Raising a lower bound a few operators at a time: 5 electrons in 4 orbitals of F···Cl···NH₂ with Cl 2.00 Å from F and 2.14 Å from N

The reacting complex F···Cl···NH₂, with Cl 2.00 Å from F and 2.14 Å from N, in a straight line. Its heavy atoms lie in the xy plane. We keep 5 electrons in 4 atom-centred combinations of ROHF/6-31G orbitals of the doublet, and freeze the other 30. They are 1 = p(Cl→F), 2 = p(F→Cl), 3 = pz(Cl), 4 = p(N).

Let a_p and b_p remove an up and a down electron from orbital p, and E_pq = a_p†a_q + b_p†b_q. Then H = Σ h_pq E_pq + ½ Σ (pq|rs) (E_pq E_rs − δ_qr E_ps) is defined by these rounded integrals, with h_pq = h_qp and (pq|rs) = (qp|rs) = (rs|pq). Any others are set to zero. That can drop small repulsion integrals, apart from their mean field, which we add to h. With that and the rounding, this H is only a model of the active space. Energies are in millihartree.
h11 = −1957, h22 = −1909, h33 = −1942, h44 = −1371, h12 = −155, h14 = −76, h24 = −1
(11|11) = 537, (11|22) = 317, (11|33) = 478, (11|44) = 273, (22|22) = 909, (22|33) = 266, (22|44) = 143, (33|33) = 541, (33|44) = 231, (44|44) = 689
(12|12) = 8, (13|13) = 30, (14|14) = 5, (24|24) = 2
(11|12) = 9, (11|24) = 2, (22|12) = 4, (22|24) = 3, (33|12) = 3, (44|12) = −23, (44|14) = −10, (44|24) = 5
(14|24) = −2

E₀ is the lowest energy of this finite-basis H for N↑ = 3 up and N↓ = 2 down electrons. Write u_p = a_p†a_p and d_p = b_p†b_p for the occupations. ⟨H⟩ is linear in the moments, the expectation values of normal-ordered products, which make up the reduced density matrices (RDMs). As H is real, we can take the state to be real, so that a product and its adjoint have the same moment. Minimizing ⟨H⟩ over all values of the moments that meet a chosen set of necessary conditions is a semidefinite program, and gives a lower bound (the variational 2-RDM method, or bootstrap).

The N-representability conditions that we impose are:
- Sum rules: ⟨(N↑ − 3)X⟩ = ⟨(N↓ − 2)X⟩ = 0, where X is 1, a_p†a_q or b_p†b_q.
- Box bounds: a product of occupations has a moment between 0 and 1, and any other moment is within ±0.5.
- ⟨A†A⟩ ≥ 0 for each single operator A that is a product of one or two creators or annihilators.
- The square O†O has ⟨O†O⟩ ≥ 0 for every real combination O of the operators in a chosen basis, so that their moment matrix ⟨A†B⟩ is positive semidefinite. It has a block for each way of changing N↑ and N↓: a†a (with b†b and 1), a†b, b†a, aa, ba, bb, a†a†, a†b†, b†b†, a, b, a† and b†. Complete blocks give the P (pair), Q (hole pair) and G (particle–hole) conditions.

This H is small enough to diagonalize, so we do that first. To make a trial state, we take the main kets of the exact lowest state, and optimize and round their amplitudes. This trial state, which we don't normalize, gives an upper bound. In its kets, pq creates the singlet pair a_p†b_q† + a_q†b_p†, pp creates a_p†b_p†, and a lone p creates a_p†.
ψ = 100|22 33 4⟩ + 94|12 33 4⟩ + 35|11 33 4⟩ − 22|11 33 2⟩ + 19|22 33 1⟩ − 18|33 44 2⟩ − 13|14 33 2⟩ − 5|11 22 4⟩ − 5|33 44 1⟩
Its energy is U ≈ −6160.705, and its correlation energy, counted from the determinant of its most occupied natural orbitals, is 43. The orbitals hold 0.74, 1.28, 2.00 and 0.98 electrons. By the gap we mean U minus the lower bound, and by a gain or loss a rise or fall of the lower bound. We also solve with complete blocks beforehand, and use that bound and E₀ to judge our progress and decide when to stop.

We start with the operators that act on a single orbital:
Complete blocks: a, b, a†, b†
Block a†a: 1, u1, u2, u3, u4, d1, d2, d3, d4
Block a†b: a1†b1, a2†b2, a3†b3, a4†b4
Block b†a: b1†a1, b2†a2, b3†a3, b4†a4
Block ba: b1a1, b2a2, b3a3, b4a4
Block a†b†: a1†b1†, a2†b2†, a3†b3†, a4†b4†
The bound is then −6414.1.

At each step we look for single operators or small groups that would rule out the current minimizer, and shortlist them, mainly by cheap estimates that use ψ. We try each candidate by solving again, and keep the one that raises the bound most per operator. Those that we show or work through are picked afterwards: the winner, and a sample that favours large gains and violations. Choices are made before rounding, and ties or very near ties are broken arbitrarily. Gains, losses and computed bounds follow from the rounded gaps, so a very small gain or loss shows as zero. Moments, matrix entries, weights and other diagnostics are each rounded from unrounded values, so they can disagree in the last digits, or show as zero when small. Numbers are computed in floating point unless they are called proved. Proved bounds are rounded outwards, and the windows between them come from the printed numbers, as do percentages. By the minimizer we mean the optimal moments, taken near their analytic centre if they aren't unique.

The dual solution is a certificate: it writes ⟨H⟩ as the bound plus nonnegative terms, such as weighted squares. A term's slack is its value in ψ, so the slacks add up to the gap and show where the bound, or ψ, falls short. In a tight certificate, an operator's square can therefore have a large weight only if the operator nearly annihilates ψ. A certificate's split into squares isn't unique, so squares that we quote in different places can come from different splits.

Step 1. The gap is 253.4. We try 40 candidates, and show 9.
Slack in each block or other part of the certificate, leaving out any that rounds to zero: box bounds 111, single operators 5, a†a 38, a†b 12, a†b† 38, b 6, a† 27, b† 16.
(a) The minimizer has ⟨d1a1†a2⟩ = −0.5 (0.11 in ψ; coefficient 18 in ⟨H⟩, counting every term with this moment), ⟨u1⟩ = 0.50, ⟨u2⟩ = 0.62, ⟨u1d1⟩ = 0.01, ⟨u2d1⟩ = 0.50 and ⟨a1†a2⟩ = 0.43. For O = b1†a2 − 0.8 b1†a1,
⟨O†O⟩ = [⟨u2⟩ − ⟨u2d1⟩] + 0.64[⟨u1⟩ − ⟨u1d1⟩] − 1.6[⟨a1†a2⟩ − ⟨d1a1†a2⟩] = 0.12 + 0.31 − 1.49 = −1.06, against 0.05 in ψ.
Adding b1†a2 would constrain ⟨d1a1†a2⟩, ⟨a2†b4†b1a4⟩ and ⟨u2b1†b2⟩, whose box-bound terms have slack 6 + 2 + 2 = 10. It gains 14.2.
(b) The minimizer has ⟨d1⟩ = 0.51 and ⟨u1u2⟩ = 0.13. For O = a2†a1 + d1 − 0.8 u2,
⟨O†O⟩ = [⟨u1⟩ − ⟨u1u2⟩] + ⟨d1⟩ + 0.64⟨u2⟩ + 2⟨d1a1†a2⟩ − 1.6⟨a1†a2⟩ − 1.6⟨u2d1⟩ = 0.37 + 0.51 + 0.40 − 1.00 − 0.69 − 0.80 = −1.21, against 0.15 in ψ.
Adding a2†a1 would constrain ⟨d4a1†a2⟩, ⟨d1a1†a2⟩ and ⟨u4a1†a2⟩, whose box-bound terms have slack 27 + 6 + 5 = 38. It gains 39.6.
Gains from other candidates: a1†a2 → 35.2; a4†a2 → 7.6; b2†b1 → 33.3; a1†b2 → 11.9; a2†b1 → 7.6; b4b1 and b4b2 → 24.0; b1†b3† and b2†b3† → 24.0.
We keep a2†a1, which moves an electron from p(Cl→F) to p(F→Cl).

Step 2. The gap is 213.8. We try 40 candidates, and show 8.
Terms with most slack, taking at most one from each block: the square of d2 + u2 + 0.38 a2†a1 − 1.38 + … with weight 68 has 25; 48(0.5 − ⟨d4b1†b2⟩) has 24.
(a) The minimizer has ⟨u1b1†b2⟩ = −0.17 (0.11 in ψ; coefficient 18 in ⟨H⟩), ⟨u1⟩ = 0.50 (0.34 in ψ), ⟨d1⟩ = 0.51, ⟨d2⟩ = 0.39, ⟨u1d1⟩ = 0.01, ⟨u1d2⟩ = 0.39 and ⟨b1†b2⟩ = 0.44. For O = a1†b1† + 0.7 a1†b2†,
⟨O†O⟩ = [1 − ⟨u1⟩ − ⟨d1⟩ + ⟨u1d1⟩] + 0.49[1 − ⟨u1⟩ − ⟨d2⟩ + ⟨u1d2⟩] + 1.4[⟨u1b1†b2⟩ − ⟨b1†b2⟩] = 0.00 + 0.25 − 0.85 = −0.60, against 0.034 in ψ.
Adding a1†b2† gains 76.0.
(b) The minimizer has ⟨d4b1†b2⟩ = 0.5 (0.00 in ψ; coefficient −42 in ⟨H⟩), ⟨d1d4⟩ = 0.00 and ⟨d2d4⟩ = 0. For O = b4b1 − b4b2,
⟨O†O⟩ = ⟨d1d4⟩ + ⟨d2d4⟩ − 2⟨d4b1†b2⟩ = 0.00 + 0.00 − 1.00 = −1.00, against 0 in ψ.
Adding b4b1 and b4b2 gains 24.0.
Gains from other candidates: a4†a1 → 11.1; a4†a2 → 7.6; b2†b1 → 40.7; b2†b4 → 6.3; b4†b1 → 10.0; b1†b3† and b2†b3† → 24.0.
We keep a1†b2†, which puts a pair into p(Cl→F) and p(F→Cl). To see why a2†b2† and a1†b2† go together, note that a2†b2†|11 33 4⟩ = −a1†b2†|12 33 4⟩. These kets have amplitudes 35 and 94 in ψ, so they cancel in a2†b2† + 0.37 a1†b2†. Its square averages to 0.00072 in ψ, against 0.038 for a2†b2† alone. The new certificate has a1†b2† in the square of a2†b2† + 0.25 a1†b2† + 0.04 a1†b1† + …, with weight 511, and its cross terms with a1†b2† supply −253 of the coefficient −310 of ⟨a1†a2⟩ in ⟨H⟩.

Step 3. The gap is 137.8. We try 38 candidates, and show 10.
Slack by part: box bounds 68, single operators 1, a†a 16, a†b 14, ba 2, a†b† 5, b 7, a† 12, b† 13.
(a) The minimizer has ⟨u4b1†b4⟩ = 0.5 (0.06 in ψ; coefficient −20 in ⟨H⟩), ⟨u4d1⟩ = 0.43 and ⟨u4d4⟩ = 0.00. For O = b4a4 − 0.7 b1a4,
⟨O†O⟩ = ⟨u4d4⟩ + 0.49⟨u4d1⟩ − 1.4⟨u4b1†b4⟩ = 0.00 + 0.21 − 0.70 = −0.49, against 0.11 in ψ.
Adding b1a4 would constrain ⟨u4b1†b4⟩, whose box-bound term has slack 9. It gains 9.8.
(b) The minimizer has ⟨d4b1†b2⟩ = 0.5 (0.00 in ψ; coefficient −42 in ⟨H⟩), ⟨d1⟩ = 0.43, ⟨d2⟩ = 0.44, ⟨d4⟩ = 0.16, ⟨d1d2⟩ = 0.03, ⟨d2d4⟩ = 0 and ⟨b1†b2⟩ = 0.43. For O = b2†b1 − d4 − 0.6 d2,
⟨O†O⟩ = [⟨d1⟩ − ⟨d1d2⟩] + ⟨d4⟩ + 0.36⟨d2⟩ − 2⟨d4b1†b2⟩ − 1.2⟨b1†b2⟩ + 1.2⟨d2d4⟩ = 0.40 + 0.16 + 0.16 − 1.00 − 0.52 + 0.00 = −0.80, against 0.10 in ψ.
Adding b2†b1 would constrain ⟨d4b1†b2⟩ and ⟨u4b1†b2⟩, whose box-bound terms have slack 24 + 4 = 28. It gains 37.0.
(c) The minimizer has ⟨u1a2†a4⟩ = −0.5 (−0.08 in ψ; coefficient 4 in ⟨H⟩), ⟨d3a2†a4⟩ = 0.5 (−0.08 in ψ; coefficient 0 in ⟨H⟩), ⟨u1⟩ = 0.48, ⟨u4⟩ = 0.84, ⟨d3⟩ = 0.97, ⟨u1d3⟩ = 0.47 and ⟨u2u4⟩ = 0.54. For O = a2†a4 + 0.9 u1 − 0.6 d3,
⟨O†O⟩ = [⟨u4⟩ − ⟨u2u4⟩] + 0.81⟨u1⟩ + 0.36⟨d3⟩ + 1.8⟨u1a2†a4⟩ − 1.2⟨d3a2†a4⟩ − 1.08⟨u1d3⟩ = 0.30 + 0.39 + 0.35 − 0.90 − 0.60 − 0.51 = −0.97, against 0.53 in ψ.
Adding a2†a4 would constrain ⟨d4a2†a4⟩, ⟨d3a2†a4⟩, ⟨u1a2†a4⟩ and ⟨d2a2†a4⟩, whose box-bound terms have slack 3 + 2 + 2 + 1 = 8. It gains 6.4.
Gains from other candidates: a4†a1 → 11.3; a4†a2 → 7.3; b4†b1 → 9.9; a1†b4† → 3.8; a2†b1† → 6.5; a4†b2† → 3.5; b1†b3† and b2†b3† → 23.1.
We keep b2†b1, which moves an electron from p(Cl→F) to p(F→Cl). The operator b2†b1 − 0.8 d2 takes an electron from the antibonding combination of p(Cl→F) and p(F→Cl), φ1 − 0.8φ2 (where φ_p is orbital p), which holds only 0.05 down electrons. So its square averages to only 0.073 in ψ, against 0.40 for b2†b1 alone. The new certificate has b2†b1 in the square of u4 + 0.92 d4 − 0.75 b2†b1 + 0.69 d2 − 0.16 u1 + …, with weight 35, and its cross terms with b2†b1 supply 8.3 of the coefficient 18 of ⟨u1b1†b2⟩ in ⟨H⟩.

Step 4. The gap is 100.8. We try 37 candidates, and show 12.
Slack by part: box bounds 40, single operators 1, a†a 21, a†b 3, ba 1, a†b† 4, b 7, a† 12, b† 12.
(a) The minimizer has ⟨a2†b4†b1a4⟩ = 0.5 (−0.01 in ψ; coefficient −4 in ⟨H⟩). For A = b1†a2, B = b1†a1 and C = b4†a4,
⟨A†A⟩ = ⟨u2⟩ − ⟨u2d1⟩ = 0.25
⟨A†B⟩ = ⟨a1†a2⟩ − ⟨d1a1†a2⟩ = 0.24, ⟨B†B⟩ = ⟨u1⟩ − ⟨u1d1⟩ = 0.38
⟨A†C⟩ = −⟨a2†b4†b1a4⟩ = −0.5, ⟨B†C⟩ = −⟨a1†b4†b1a4⟩ = 0.21, ⟨C†C⟩ = ⟨u4⟩ − ⟨u4d4⟩ = 0.84
So O = A − 0.6B + 0.6C has ⟨O†O⟩ = −0.35, against 0.48 in ψ.
Adding b1†a2 gains 1.3.
(b) The minimizer has ⟨d2a2†a4⟩ = −0.5 (−0.05 in ψ; coefficient 6 in ⟨H⟩), ⟨d3a2†a4⟩ = 0.5 (−0.08 in ψ; coefficient 0 in ⟨H⟩), ⟨u2⟩ = 0.68, ⟨d2⟩ = 0.48, ⟨d3⟩ = 0.92, ⟨u2u4⟩ = 0.52 and ⟨d2d3⟩ = 0.47. For O = a4†a2 + 0.8 d2 − 0.6 d3,
⟨O†O⟩ = [⟨u2⟩ − ⟨u2u4⟩] + 0.64⟨d2⟩ + 0.36⟨d3⟩ + 1.6⟨d2a2†a4⟩ − 1.2⟨d3a2†a4⟩ − 0.96⟨d2d3⟩ = 0.16 + 0.31 + 0.33 − 0.80 − 0.60 − 0.45 = −1.05, against 0.21 in ψ.
Adding a4†a2 gains 7.4.
(c) The minimizer has ⟨a2†b1†b4a4⟩ = 0.5 (0.00 in ψ; coefficient −4 in ⟨H⟩), ⟨u4⟩ = 0.84, ⟨d1⟩ = 0.44, ⟨d4⟩ = 0.16, ⟨u2d1⟩ = 0.43 and ⟨u4d4⟩ = 0.00. For O = a4†b4† − 0.7 a2†b1†,
⟨O†O⟩ = [1 − ⟨u4⟩ − ⟨d4⟩ + ⟨u4d4⟩] + 0.49[1 − ⟨u2⟩ − ⟨d1⟩ + ⟨u2d1⟩] − 1.4⟨a2†b1†b4a4⟩ = 0.00 + 0.15 − 0.70 = −0.55, against 0.16 in ψ.
Adding a2†b1† gains 15.5.
Gains from other candidates: a2†a4, a4†a2 and b1†b4 → 25.3; a4†a1 → 11.3; b2†b4 → 6.3; b4†b1 → 10.5; a1†b4 → 9.8; a2†b1 → 12.4; a2†b4 → 3.2; a4†b2 → 3.9; b4a1 → 9.8.
We keep a2†b1†, which puts a pair into p(Cl→F) and p(F→Cl). Note that a2†b1†|12 33 4⟩ = a1†b2†|12 33 4⟩. So this ket of ψ is annihilated by a2†b1† − a1†b2†. Its square averages to 0.016 in ψ, against 0.27 for a2†b1† alone. The new certificate has a2†b1† in the square of a2†b1† + 0.82 a2†b2† − 0.39 a1†b2† + 0.2 a1†b1† + …, with weight 80, and its cross terms with a2†b1† supply −132 of the coefficient −310 of ⟨b1†b2⟩ in ⟨H⟩.

Step 5. The gap is 85.3. We try 36 candidates, and show 14.
(a) The minimizer has ⟨d4a1†a4⟩ = 0.5 (0.01 in ψ; coefficient −20 in ⟨H⟩), ⟨u1a2†a4⟩ = −0.5 (−0.08 in ψ; coefficient 4 in ⟨H⟩), ⟨u1⟩ = 0.43, ⟨d4⟩ = 0.18, ⟨u1u2⟩ = 0.20, ⟨u1u4⟩ = 0.25 and ⟨d4a1†a2⟩ = 0.01. For O = a4†a1 − 0.7 a2†a1 − 0.7 d4,
⟨O†O⟩ = [⟨u1⟩ − ⟨u1u4⟩] + 0.49[⟨u1⟩ − ⟨u1u2⟩] + 0.49⟨d4⟩ + 1.4⟨u1a2†a4⟩ − 1.4⟨d4a1†a4⟩ + 0.98⟨d4a1†a2⟩ = 0.18 + 0.11 + 0.09 − 0.70 − 0.70 + 0.01 = −1.01, against 0.07 in ψ.
Adding a4†a1 would constrain ⟨d4a1†a4⟩ and ⟨u1a2†a4⟩, whose box-bound terms have slack 10 + 2 = 12. It gains 11.3.
(b) The minimizer has ⟨d2a2†a4⟩ = −0.5 (−0.05 in ψ; coefficient 6 in ⟨H⟩), ⟨d3a2†a4⟩ = 0.5 (−0.08 in ψ; coefficient 0 in ⟨H⟩), ⟨u2⟩ = 0.76, ⟨d2⟩ = 0.45, ⟨d3⟩ = 0.89, ⟨u2u4⟩ = 0.58 and ⟨d2d3⟩ = 0.38. For O = a4†a2 + 0.8 d2 − 0.6 d3,
⟨O†O⟩ = [⟨u2⟩ − ⟨u2u4⟩] + 0.64⟨d2⟩ + 0.36⟨d3⟩ + 1.6⟨d2a2†a4⟩ − 1.2⟨d3a2†a4⟩ − 0.96⟨d2d3⟩ = 0.18 + 0.29 + 0.32 − 0.80 − 0.60 − 0.36 = −0.97, against 0.21 in ψ.
Adding a4†a2 would constrain ⟨d4a2†a4⟩, ⟨d3a2†a4⟩, ⟨u1a2†a4⟩ and ⟨d2a2†a4⟩, whose box-bound terms have slack 3 + 2 + 2 + 1 = 8. It gains 7.4.
(c) The minimizer has ⟨u4b1†b4⟩ = 0.5 (0.06 in ψ; coefficient −20 in ⟨H⟩), ⟨u4d1⟩ = 0.42 and ⟨u4d4⟩ = 0.00. For O = b4a4 − 0.7 b1a4,
⟨O†O⟩ = ⟨u4d4⟩ + 0.49⟨u4d1⟩ − 1.4⟨u4b1†b4⟩ = 0.00 + 0.21 − 0.70 = −0.49, against 0.11 in ψ.
Adding b1a4 would constrain ⟨u4b1†b4⟩, whose box-bound term has slack 9. It gains 9.4.
Gains from other candidates: a2†a4, a4†a2 and b4†b1 → 32.5; b1†b4 → 4.9; b2†b4 → 6.5; a1†b4 → 9.9; a4†b2 → 3.7; b2†a4 → 0.4; b4a1 → 9.6; b4a1, b1a4 and b2a4 → 24.8; b4a2 → 2.9; b4a2 and b1a4 → 13.4; a4†b2† → 3.6.
We keep a4†a1, which moves an electron from p(Cl→F) to p(N).

Step 6. The gap is 74.0. We try 37 candidates, and show 11.
Slack by part: box bounds 26, single operators 1, a†a 20, a†b 3, a†b† 4, b 3, a† 6, b† 11.
(a) The minimizer has ⟨u4b2†b4⟩ = −0.5 (0.07 in ψ; coefficient 10 in ⟨H⟩), ⟨u4⟩ = 0.81, ⟨d2⟩ = 0.45, ⟨d4⟩ = 0.19, ⟨u4d2⟩ = 0.40, ⟨u4d4⟩ = 0.00 and ⟨b2†b4⟩ = 0.18. For O = a4†b4† + 0.9 a4†b2†,
⟨O†O⟩ = [1 − ⟨u4⟩ − ⟨d4⟩ + ⟨u4d4⟩] + 0.81[1 − ⟨u4⟩ − ⟨d2⟩ + ⟨u4d2⟩] + 1.8[⟨u4b2†b4⟩ − ⟨b2†b4⟩] = 0.00 + 0.11 − 1.22 = −1.11, against 0.03 in ψ.
Adding a4†b2† gains 3.7.
(b) The minimizer has ⟨d3a1†a4⟩ = 0.32 (0.14 in ψ; coefficient 0 in ⟨H⟩), ⟨d3⟩ = 0.89 (1.00 in ψ), ⟨u1u4⟩ = 0.25 and ⟨u4d3⟩ = 0.805. For O = d3 − 0.9 u4 − 0.5 a1†a4,
⟨O†O⟩ = ⟨d3⟩ + 0.81⟨u4⟩ + 0.25[⟨u4⟩ − ⟨u1u4⟩] − 1.8⟨u4d3⟩ − ⟨d3a1†a4⟩ = 0.890 + 0.656 + 0.140 − 1.449 − 0.320 = −0.083, against 0.070 in ψ.
Adding a1†a4 gains 28.2.
(c) The minimizer has ⟨d3b2†b4⟩ = 0.5 (0.08 in ψ; coefficient 0 in ⟨H⟩) and ⟨d2d4⟩ = 0.07. For O = b2†b4 + 0.8 u4 − 0.7 d3,
⟨O†O⟩ = [⟨d4⟩ − ⟨d2d4⟩] + 0.64⟨u4⟩ + 0.49⟨d3⟩ + 1.6⟨u4b2†b4⟩ − 1.4⟨d3b2†b4⟩ − 1.12⟨u4d3⟩ = 0.12 + 0.52 + 0.44 − 0.80 − 0.70 − 0.90 = −1.32, against 0.04 in ψ.
Adding b2†b4 gains 6.5.
Gains from other candidates: b4†b1 → 11.7; b4†b2 → 7.6; a4†b1 → 2.4; a4†b2 → 4.4; b2a1 → 0.7; b4a2 and b1a4 → 14.0; b1a4 → 10.0; b2a4 → 2.4.
We keep a1†a4, which moves an electron from p(N) to p(Cl→F).

Step 7. The gap is 45.8. We try 34 candidates, and show 11.
Slack by part: box bounds 26.3, single operators 0.1, a†a 7.3, a†b 3.0, ba 0.6, a†b† 0.9, b 2.3, a† 0.2, b† 5.1.
Terms with most slack: 20(0.5 − ⟨u4b1†b4⟩) has 9; the square of b2† + 0.96 b1† + 0.38 b4† with weight 33 has 5; the square of d2 + 0.82 u2 − 0.63 a2†a1 − 0.83 + … with weight 148 has 4.5.
(a) The minimizer has ⟨u4b1†b4⟩ = 0.5 (0.06 in ψ; coefficient −20 in ⟨H⟩), ⟨u3⟩ = 0.98, ⟨u4⟩ = 0.92, ⟨d1⟩ = 0.47, ⟨u3u4⟩ = 0.90, ⟨d1d4⟩ = 0.03 and ⟨u3b1†b4⟩ = 0.03. For O = u4 − 0.8 u3 − 0.8 b4†b1,
⟨O†O⟩ = ⟨u4⟩ + 0.64⟨u3⟩ + 0.64[⟨d1⟩ − ⟨d1d4⟩] − 1.6⟨u3u4⟩ − 1.6⟨u4b1†b4⟩ + 1.28⟨u3b1†b4⟩ = 0.92 + 0.63 + 0.28 − 1.44 − 0.80 + 0.04 = −0.37, against 0.31 in ψ.
Adding b4†b1 would constrain ⟨u4b1†b4⟩, whose box-bound term has slack 8.7. It gains 10.6.
(b) The minimizer has ⟨u4b2†b4⟩ = −0.5 (0.07 in ψ; coefficient 10 in ⟨H⟩), ⟨d3b2†b4⟩ = 0.5 (0.08 in ψ; coefficient 0 in ⟨H⟩), ⟨d2⟩ = 0.52, ⟨d3⟩ = 0.93, ⟨u4d3⟩ = 0.90 and ⟨d2d4⟩ = 0.04. For O = u4 − d3 + b4†b2,
⟨O†O⟩ = ⟨u4⟩ + ⟨d3⟩ + [⟨d2⟩ − ⟨d2d4⟩] − 2⟨u4d3⟩ + 2⟨u4b2†b4⟩ − 2⟨d3b2†b4⟩ = 0.92 + 0.93 + 0.48 − 1.80 − 1.00 − 1.00 = −1.47, against 0.60 in ψ.
Adding b4†b2 would constrain ⟨u3b2†b4⟩, ⟨u4b2†b4⟩, ⟨a1†b4†b2a4⟩, ⟨d3b2†b4⟩ and ⟨u1b2†b4⟩, whose box-bound terms have slack 2.5 + 2.3 + 1.8 + 1.7 + 1.0 = 9.3. It gains 8.1.
(c) The minimizer has ⟨d4⟩ = 0.09, ⟨u4d2⟩ = 0.50, ⟨u4d4⟩ = 0.02 and ⟨b2†b4⟩ = 0.16. For O = a4†b2 − a4†b4,
⟨O†O⟩ = [⟨d2⟩ − ⟨u4d2⟩] + [⟨d4⟩ − ⟨u4d4⟩] − 2[⟨b2†b4⟩ − ⟨u4b2†b4⟩] = 0.02 + 0.07 − 1.32 = −1.23, against less than 0.01 in ψ.
Adding a4†b2 would constrain ⟨u4b2†b4⟩ and ⟨d2a2†a4⟩, whose box-bound terms have slack 2.3 + 0.9 = 3.2. It gains 4.1.
Gains from other candidates: b2†b4 → 8.7; a1†b4 → 0.0; a2†b1 → 3.1; b4a1, b1a4 and b2a4 → 15.1; b1a4 → 8.8; b2a4 → 2.3; a2†b4† → 2.2; a4†b2† → 3.6.
We keep b4†b1, which moves an electron from p(Cl→F) to p(N). Note that d4|33 44 2⟩ = −b4†b1|12 33 4⟩. These kets have amplitudes −18 and 94 in ψ, so they cancel in d4 − 0.19 b4†b1. Its square averages to 0.0026 in ψ, against 0.016 for d4 alone. The new certificate has b4†b1 in the square of d4 − 0.37 b4†b1 + 0.31 u4 − 0.32 + …, with weight 87, and its cross terms with b4†b1 supply all of the coefficient −20 of ⟨u4b1†b4⟩ in ⟨H⟩.

Step 8. The gap is 35.2. We try 32 candidates, and show 12.
(a) The minimizer has ⟨u4b2†b4⟩ = −0.5 (0.07 in ψ; coefficient 10 in ⟨H⟩), ⟨u4⟩ = 0.92, ⟨d2⟩ = 0.52, ⟨d4⟩ = 0.09, ⟨u4d2⟩ = 0.49, ⟨u4d4⟩ = 0.03 and ⟨b2†b4⟩ = 0.15. For O = a4†b2† + a4†b4†,
⟨O†O⟩ = [1 − ⟨u4⟩ − ⟨d2⟩ + ⟨u4d2⟩] + [1 − ⟨u4⟩ − ⟨d4⟩ + ⟨u4d4⟩] + 2[⟨u4b2†b4⟩ − ⟨b2†b4⟩] = 0.05 + 0.02 − 1.30 = −1.23, against 0.03 in ψ.
Adding a4†b2† would constrain ⟨u4b2†b4⟩ and ⟨d2a2†a4⟩, whose box-bound terms have slack 2.3 + 0.9 = 3.2. It gains 3.6.
(b) The minimizer has ⟨d4a2†a4⟩ = −0.5 (0.00 in ψ; coefficient 10 in ⟨H⟩), ⟨a2†b4†b1a4⟩ = 0.5 (−0.01 in ψ; coefficient −4 in ⟨H⟩), ⟨u2⟩ = 0.71, ⟨d1⟩ = 0.47, ⟨u2u4⟩ = 0.63, ⟨d1d4⟩ = 0.02 and ⟨b1†b4⟩ = 0.20. For O = a4†a2 + 0.8 d4 − 0.6 b4†b1,
⟨O†O⟩ = [⟨u2⟩ − ⟨u2u4⟩] + 0.64⟨d4⟩ + 0.36[⟨d1⟩ − ⟨d1d4⟩] + 1.6⟨d4a2†a4⟩ − 1.2⟨a2†b4†b1a4⟩ − 0.96⟨b1†b4⟩ = 0.08 + 0.06 + 0.16 − 0.80 − 0.60 − 0.19 = −1.29, against 0.13 in ψ.
Adding a4†a2 would constrain ⟨d4a2†a4⟩, ⟨d3a2†a4⟩, ⟨a2†b4†b1a4⟩ and ⟨d2a2†a4⟩, whose box-bound terms have slack 3.0 + 2.3 + 2.1 + 0.9 = 8.3. It gains 8.4.
(c) The minimizer has ⟨u3b2†b4⟩ = 0.5 (0.08 in ψ; coefficient 0 in ⟨H⟩), ⟨u3⟩ = 0.98, ⟨u3u4⟩ = 0.90 and ⟨d2d4⟩ = 0.06. For O = b2†b4 − 0.7 u3 + 0.7 u4,
⟨O†O⟩ = [⟨d4⟩ − ⟨d2d4⟩] + 0.49⟨u3⟩ + 0.49⟨u4⟩ − 1.4⟨u3b2†b4⟩ + 1.4⟨u4b2†b4⟩ − 0.98⟨u3u4⟩ = 0.03 + 0.48 + 0.45 − 0.70 − 0.70 − 0.88 = −1.32, against 0.02 in ψ.
Adding b2†b4 would constrain ⟨u3b2†b4⟩, ⟨u4b2†b4⟩, ⟨a1†b4†b2a4⟩ and ⟨u1b2†b4⟩, whose box-bound terms have slack 2.5 + 2.3 + 1.8 + 1.0 = 7.6. It gains 12.0.
Gains from other candidates: b1†b4 → 10.5; b4†b2 → 11.6; a1†b2 → 3.5; a4†b1 → 2.8; a4†b2 → 3.7; b4a1 → 1.1; b4a2 → 2.7; b2b1 and b4b2 → 5.4; a4†b1† → 7.2.
We keep b2†b4, which moves an electron from p(N) to p(F→Cl). The new certificate has b2†b4 in the square of b2†b4 + 0.51 d1 + 0.19 u4 − 0.79 + …, with weight 26, and its cross terms with b2†b4 supply all of the coefficient 10 of ⟨u4b2†b4⟩ in ⟨H⟩.

In tables, O combines the new operators, and perhaps some already in the basis, so that its square has a negative average at the minimizer.

Step 9. The gap is 23.22. We try 31 candidates, and show 9.
Slack by part: box bounds 8.2, a†a 10.3, a†b 2.2, ba 0.4, a†b† 0.8, b 1.1, a† 0.2.
The off-diagonal moments that lower the minimizer's energy most, relative to ψ, are ⟨b1†b4⟩ = 0.17 (0.07 in ψ; coefficient −152 in ⟨H⟩), ⟨d4a2†a4⟩ = −0.5 (0.00 in ψ; coefficient 10 in ⟨H⟩) and ⟨a1†b3†b1a3⟩ = −0.08 (0.00 in ψ; coefficient 60 in ⟨H⟩).
add | O | ⟨O†O⟩ | in ψ | gain
a2†a4 | d4 + 0.8 a2†a4 | −0.54 | 0.21 | 6.48
a4†a2 | a4†a2 + 0.8 d4 − 0.6 b4†b1 | −1.3 | 0.13 | 8.39
b1†b4 | b1†b4 − 0.6 u1 − 0.4 d1 + 0.3 u4 | −0.20 | 0.074 | 7.98
a2†b1, a2†b4 | a4†b4 + 0.8 a2†b1 − 0.8 a2†b4 | −1.7 | 0.04 | 7.53
a2†b4 | a2†b4 − a4†b4 | −0.93 | 0.002 | 4.47
b4†a1 | b1†a1 + 0.7 b2†a2 + 0.7 b4†a1 | −0.13 | 0.14 | 0.91
b2a1 | b1a1 + b4a4 − 0.5 b2a1 | −0.063 | 0.034 | 1.22
b4a2 | b4a2 + b4a4 | −0.92 | 0.022 | 2.81
a4†b1† | a4†b1† − 0.7 a2†b1† | −0.34 | 0.069 | 5.59
We keep a4†a2, which moves an electron from p(F→Cl) to p(N).

Step 10. The gap is 14.83. We try 29 candidates, and show 6.
Terms with most slack: the square of d2 + 0.84 u2 − 0.7 b2†b1 − 0.7 a2†a1 + … with weight 136 has 4.9; the square of a3†b3 − 0.15 a1†b1 + 0.06 a2†b2 + … with weight 144 has 2.2.
Off the diagonal, the energy is lowered most by ⟨b1†b4⟩ = 0.17 (0.07 in ψ; coefficient −152 in ⟨H⟩), ⟨a1†b3†b1a3⟩ = −0.08 (0.00 in ψ; coefficient 60 in ⟨H⟩), ⟨d4b1†b2⟩ = 0.026 (0.000 in ψ; coefficient −42 in ⟨H⟩) and ⟨a1†b1†b3a3⟩ = −0.026 (−0.015 in ψ; coefficient 60 in ⟨H⟩).
add | O | ⟨O†O⟩ | in ψ | gain
b1†b4 | b1†b4 − 0.6 u1 − 0.6 a4†a2 | −0.16 | 0.078 | 7.82
b4†b2 | b4†b1 − 0.8 u1 − 0.7 b4†b2 + 0.6 u4 − 0.4 u2 + 0.3 a1†a4 | −0.14 | 0.12 | 3.30
a1†b2 | a1†b2 + 0.8 a4†b4 − 0.7 a1†b1 | −0.10 | 0.007 | 1.84
a2†b4 | a2†b4 − 0.9 a2†b2 − 0.7 a1†b1 | −0.17 | 0.001 | 1.61
a4†b1 | a4†b1 − 0.9 a4†b4 | −0.13 | 0.003 | 3.18
b1†b3†, b3†b4† | b3†b4† − 0.8 b1†b3† | −0.075 | 0.0008 | 2.23
We keep b1†b4, which moves an electron from p(N) to p(Cl→F).

Step 11. The gap is 7.01. We try 32 candidates, and show 8.
Slack by part: a†a 5.1, a†b 1.2, b†a 0.3, a†b† 0.4.
Terms with most slack: the square of d2 + 0.97 u2 − 0.82 a2†a1 − 0.74 b2†b1 + … with weight 115 has 4.1; the square of a3†b3 − 0.14 a1†b1 + … with weight 147 has 1.2.
Off the diagonal, the energy is lowered most by ⟨a1†b3†b1a3⟩ = −0.05 (0.00 in ψ; coefficient 60 in ⟨H⟩), ⟨b1†b4⟩ = 0.092 (0.073 in ψ; coefficient −152 in ⟨H⟩), ⟨a1†a4⟩ = 0.140 (0.136 in ψ; coefficient −152 in ⟨H⟩) and ⟨a1†b1†b3a3⟩ = −0.025 (−0.015 in ψ; coefficient 60 in ⟨H⟩).
add | O | ⟨O†O⟩ | in ψ | gain
a1†a2 | u2 − 0.9 a2†a1 − 0.9 d1 + 0.9 b1†b4 − 0.7 u1 + 0.6 a1†a2 | −0.027 | 0.023 | 4.01
a2†a4 | b1†b4 − 0.8 a2†a4 − 0.6 a1†a4 | −0.077 | 0.035 | 0.81
b1†b2 | a4†a1 + d1 − 0.6 u2 − 0.6 b1†b2 + 0.3 b2†b1 | −0.037 | 0.023 | 4.07
a2†b1 | a2†b1 + 0.9 a4†b4 + 0.4 a1†b1 | −0.13 | <0.001 | 0.76
b2b1, b4b1 | b2b1 + b4b1 | −0.010 | 0.0008 | 0.29
a1†b4† | a1†b1† + 0.9 a1†b2† + 0.2 a1†b4† | −0.0085 | 0.0012 | 0.65
a2†b4† | a4†b4† − 0.3 a2†b4† | −0.0094 | 0.0066 | 0.25
a4†b1† | a4†b1† + 0.5 a4†b4† + 0.3 a1†b1† | −0.015 | 0.0068 | 0.34
We keep b1†b2, which moves an electron from p(F→Cl) to p(Cl→F). The operator b1†b2 − 1.2 d1 takes an electron from the antibonding combination of p(F→Cl) and p(Cl→F), φ2 − 1.2φ1, which holds only 0.05 down electrons. So its square averages to only 0.11 in ψ, against 0.58 for b1†b2 alone. The new certificate has b1†b2 in the square of d2 + 0.73 u2 + 0.37 b1†b2 − 0.29 d1 − 0.6 + …, with weight 208, and its cross terms with b1†b2 supply −138 of the coefficient −310 of ⟨b1†b2⟩ in ⟨H⟩.

Step 12. The gap is 2.937. We try 27 candidates, and show 6.
Terms with most slack: the square of a3†b3 − 0.12 a1†b1 + 0.03 a2†b2 with weight 153 has 1.1; the square of d2 − 0.74 a2†a1 + 0.5 u2 − 0.83 + … with weight 186 has 0.9.
Off the diagonal, the energy is lowered most by ⟨a1†b3†b1a3⟩ = −0.05 (0.00 in ψ; coefficient 60 in ⟨H⟩), ⟨b1†b4⟩ = 0.083 (0.073 in ψ; coefficient −152 in ⟨H⟩), ⟨a1†a4⟩ = 0.145 (0.136 in ψ; coefficient −152 in ⟨H⟩) and ⟨a1†b1†b3a3⟩ = −0.022 (−0.015 in ψ; coefficient 60 in ⟨H⟩).
add | O | ⟨O†O⟩ | in ψ | gain
a1†a2 | a4†a1 + 0.8 a4†a2 + 0.4 a1†a2 − 0.3 b1†b2 − 0.2 d2 − 0.2 b4†b1 | −0.0085 | 0.011 | 0.577
a2†a4 | b1†b4 − 0.7 a2†a4 − 0.5 a1†a4 | −0.056 | 0.027 | 0.525
a2†b1 | a2†b1 + a4†b4 + 0.5 a1†b1 | −0.11 | 0.001 | 0.405
b2a1 | b4a4 − 0.7 b2a1 + 0.6 b2a2 | −0.0082 | 0.0036 | 0.114
b1a2 | b2a2 − 0.9 b1a2 + 0.7 b4a4 | −0.0070 | 0.0072 | 0.050
a2†b3†, a3†b2† | a2†b3† − a3†b2† | −0.081 | 0 | 1.649
We keep a2†b3† and a3†b2†. Since a2†b3† puts an electron into the nearly full pz(Cl), it nearly annihilates ψ, and its square averages to about 0 there. The new certificate has a2†b3† in the square of a3†b2† − 0.87 a2†b3†, with weight 39.

Step 13. The gap is 1.288. We try 28 candidates, and show 6.
Slack by part: a†a 1.08, a†b† 0.21.
Terms with most slack: the square of d2 − 0.69 a2†a1 + 0.55 u2 − 0.78 + … with weight 217 has 0.76; the square of a3†b3† + 0.66 a2†b2† + 0.22 a1†b2† + 0.15 a1†b1† + … with weight 274 has 0.16.
Off the diagonal, the energy is lowered most by ⟨a1†a4⟩ = 0.144 (0.136 in ψ; coefficient −152 in ⟨H⟩), ⟨b1†b4⟩ = 0.080 (0.073 in ψ; coefficient −152 in ⟨H⟩) and ⟨a1†b1†b3a3⟩ = −0.025 (−0.015 in ψ; coefficient 60 in ⟨H⟩).
add | O | ⟨O†O⟩ | in ψ | gain
a2†a4 | b1†b4 − 0.7 a2†a4 − 0.5 a1†a4 | −0.039 | 0.027 | 0.599
a1†b2 | a2†b2 − a4†b4 + 0.8 a1†b2 | −0.046 | <0.0001 | 0.562
a2†b1 | a2†b1 + a4†b4 + 0.5 a1†b1 | −0.089 | 0.0009 | 0.409
a1†b3† | a1†b3† + a2†b3† | −0.0056 | 0 | 0.137
a1†b4† | a2†b2† + a4†b4† + 0.3 a1†b2† + 0.2 a1†b4† | −0.012 | 0.0003 | 0.000
a1†b4†, a2†b4†, a4†b1† | a4†b1† − 0.7 a2†b4† − 0.5 a1†b4† | −0.039 | 0.026 | 0.397
We keep a2†a4, which moves an electron from p(N) to p(F→Cl). The operator a2†a4 + 0.7 a1†a4 puts an electron into the bonding combination of p(F→Cl) and p(Cl→F), φ2 + 0.7φ1, which already holds 0.95 up electrons. So its square averages to only 0.068 in ψ, against 0.31 for a2†a4 alone. The new certificate has a2†a4 in the square of a2†a1 − 0.95 d2 − 0.2 a2†a4 + 0.78 + …, with weight 122, and its cross terms with a2†a4 supply −50 of the coefficient −152 of ⟨a1†a4⟩ in ⟨H⟩.

Step 14. The gap is 0.689. We try 26 candidates.
Terms with most slack: the square of d2 + 0.86 u2 − 0.54 a2†a1 − 1.03 + … with weight 225 has 0.26; the square of a3†b3† + 0.27 a2†b2† + 0.12 a1†b1† + 0.1 a1†b2† + … with weight 341 has 0.15.
Off the diagonal, the energy is lowered most by ⟨a1†b1†b3a3⟩ = −0.026 (−0.015 in ψ; coefficient 60 in ⟨H⟩), ⟨b1†b4⟩ = 0.0759 (0.0726 in ψ; coefficient −152 in ⟨H⟩), ⟨a1†a4⟩ = 0.1377 (0.1364 in ψ; coefficient −152 in ⟨H⟩) and ⟨u4a1†a2⟩ = 0.4044 (0.4023 in ψ; coefficient −42 in ⟨H⟩).
As a check, we then solve for each operator not yet in block a†a, with these gains: a1†a2 → 0.207; a1†a3 → 0.000; a2†a3 → 0.000; a3†a1 → 0.000; a3†a2 → 0.000; a3†a4 → 0.000; a4†a3 → 0.000; b1†b3 → 0.000; b2†b3 → 0.000; b3†b1 → 0.000; b3†b2 → 0.000; b3†b4 → 0.000; b4†b2 → 0.118; b4†b3 → 0.000.
And for each not yet in block a†b: a1†b2 → 0.235; a1†b3 → 0.000; a1†b4 → 0.000; a2†b1 → 0.161; a2†b3 → 0.000; a2†b4 → 0.149; a3†b1 → 0.000; a3†b2 → 0.000; a3†b4 → 0.000; a4†b1 → 0.095; a4†b2 → 0.061; a4†b3 → 0.000.
And for each not yet in block a†b†: a1†b3† → 0.020; a1†b4† → 0.003; a2†b4† → 0.010; a3†b1† → 0.124; a3†b4† → 0.018; a4†b1† → 0.062; a4†b2† → 0.037; a4†b3† → 0.002.
The best of these is also the best of our candidates. We keep a1†b2, which moves an electron from p(F→Cl) to p(Cl→F) and flips its spin. The operator a1†b2 + 1.5 a2†b2 puts an electron into the bonding combination of p(Cl→F) and p(F→Cl), φ1 + 1.5φ2, which already holds 0.96 up electrons. So its square averages to only 0.051 in ψ, against 0.30 for a1†b2 alone. The new certificate has a1†b2 in the square of a1†b2 + 0.79 a2†b2 − 0.24 a1†b1 + …, with weight 114, and its cross terms with a1†b2 supply −54 of the coefficient −310 of ⟨b1†b2⟩ in ⟨H⟩.

Step 15. The gap is 0.454. We try 23 candidates, and show 10.
Terms with most slack: the square of u2 + 0.88 d2 − 0.58 b2†b1 − 1.07 + … with weight 170 has 0.18; the square of a3†b3† + 0.1 a2†b2† + 0.09 a1†b1† + 0.03 a1†b2† + … with weight 376 has 0.12.
add | O | ⟨O†O⟩ | in ψ | gain
a1†a2 | b2†b4 − 0.5 b2†b1 + 0.46 a1†a2 + 0.4 u2 − 0.4 b1†b2 − 0.33 u1 | −0.0044 | 0.0054 | 0.097
b4†b2 | a4†a2 + 0.3 a2†a1 − 0.3 u2 + 0.2 u1 + 0.2 b1†b2 + 0.1 b4†b2 | −0.0019 | 0.0022 | 0.090
a2†b1 | a4†b4 − 0.5 a2†b1 | −0.0039 | 0.00062 | 0.049
a2†b4 | a2†b4 + 0.7 a1†b1 − 0.7 a1†b2 | −0.032 | <0.0001 | 0.139
a4†b2 | a4†b2 + 0.2 a1†b1 | −0.0025 | 0.00018 | 0.131
b4a1 | b4a1 − 0.7 b1a1 + 0.2 b2a2 | −0.0055 | 0.0010 | 0.000
a1†a3†, a2†a3† | a1†a3† + a2†a3† | −0.0055 | 0 | 0.191
a3†b1† | a3†b2† + 0.9 a3†b1† | −0.0049 | 0 | 0.164
a4†b2† | a3†b3† − 0.6 a4†b2† − 0.2 a2†b1† | −0.0046 | 0.0019 | 0.060
b1†b3†, b2†b3†, b3†b4† | b3†b4† − 0.9 b1†b3† + 0.5 b2†b3† | −0.0028 | 0.00076 | 0.067
We keep a3†b1†, which puts a pair into p(Cl→F) and pz(Cl). Since a3†b1† puts an electron into the nearly full pz(Cl), it nearly annihilates ψ, and its square averages to about 0 there. The new certificate has a3†b1† in the square of a3†b1† + 0.37 a3†b2†, with weight 174, and its cross terms with a3†b1† supply −129 of the coefficient −310 of ⟨b1†b2⟩ in ⟨H⟩.

Step 16. The gap is 0.290. We try 22 candidates.
As a check, we then solve for each operator not yet in block a†a, with these gains: a1†a2 → 0.033; a1†a3 → 0.000; a2†a3 → 0.000; a3†a1 → 0.000; a3†a2 → 0.000; a3†a4 → 0.000; a4†a3 → 0.000; b1†b3 → 0.000; b2†b3 → 0.000; b3†b1 → 0.000; b3†b2 → 0.000; b3†b4 → 0.000; b4†b2 → 0.041; b4†b3 → 0.000.
And for each not yet in block a†b: a1†b3 → 0.000; a1†b4 → 0.027; a2†b1 → 0.025; a2†b3 → 0.000; a2†b4 → 0.035; a3†b1 → 0.000; a3†b2 → 0.000; a3†b4 → 0.000; a4†b1 → 0.014; a4†b2 → 0.038; a4†b3 → 0.000.
And for each not yet in block a†b†: a1†b3† → 0.048; a1†b4† → 0.011; a2†b4† → 0.004; a3†b4† → 0.017; a4†b1† → 0.013; a4†b2† → 0.012; a4†b3† → 0.001.
The same check in block ba gives only gains that round to zero.
The best of these is also the best of our candidates. We keep a1†b3†, which puts a pair into p(Cl→F) and pz(Cl).

With 17 operators added, the bound is −6160.947 and the gap is 0.242. We stop here, because little is left to gain in this way.

Gains from completing one block: a†a → 0.146; a†b → 0.215; b†a → 0.000; aa → 0.000; ba → 0.043; bb → 0.032; a†a† → 0.023; a†b† → 0.119; b†b† → 0.032.
Completing every block, which gives all of P, Q and G, would leave a gap of 0.019. Adding the T1 and T2 conditions as well, ⟨O†O + OO†⟩ ≥ 0 for every cubic O, would leave 0.019.

To see which of the first 15 choices still matter, we take each out of the final basis in turn:
operators | gain when added | loss if removed now
a2†a1 | 39.6 | 0.333
a1†b2† | 76.0 | 13.98
b2†b1 | 37.0 | 6.43
a2†b1† | 15.5 | 0.914
a4†a1 | 11.3 | 8.65
a1†a4 | 28.2 | 4.85
b4†b1 | 10.6 | 5.55
b2†b4 | 12.0 | 6.05
a4†a2 | 8.39 | 0.157
b1†b4 | 7.82 | 6.38
b1†b2 | 4.07 | 1.767
a2†b3†, a3†b2† | 1.649 | 0.219
a2†a4 | 0.599 | 0.254
a1†b2 | 0.235 | 0.283
a3†b1† | 0.164 | 0.159

The sum-of-squares certificate for the conditions that we chose, rounded to rational numbers and verified in exact arithmetic, proves E₀ ≥ −6160.948. These are some of its main squares:
weight | operator | slack
558 | a2†b2† + 0.27 a1†b2† + 0.12 a2†b1† + 0.05 a1†b1† | 0.003
248 | u4 + 0.81 d4 − 0.39 a4†a1 − 0.6 + … | 0.035
123 | a1†b2 + 0.72 a2†b2 − 0.3 a1†b1 + 0.08 a3†b3 + … | 0.0001
115 | d2 − 0.77 b2†b1 + 0.67 u2 − 0.59 + … | 0.067
70 | a2†a1 − 0.76 u2 + 0.63 d4 − 0.4 b2†b1 + … | 0.010
32 | a2†b2 + 0.88 a1†b1 + 0.04 a4†b4 | <0.0001

With the trial state, we have proved −6160.948 ≤ E₀ ≤ −6160.705, a window of 0.243, or 0.57% of ψ's correlation energy. Our earlier diagonalization gave E₀ ≈ −6160.725, so the lower bound is off by 0.223 and the upper by 0.020.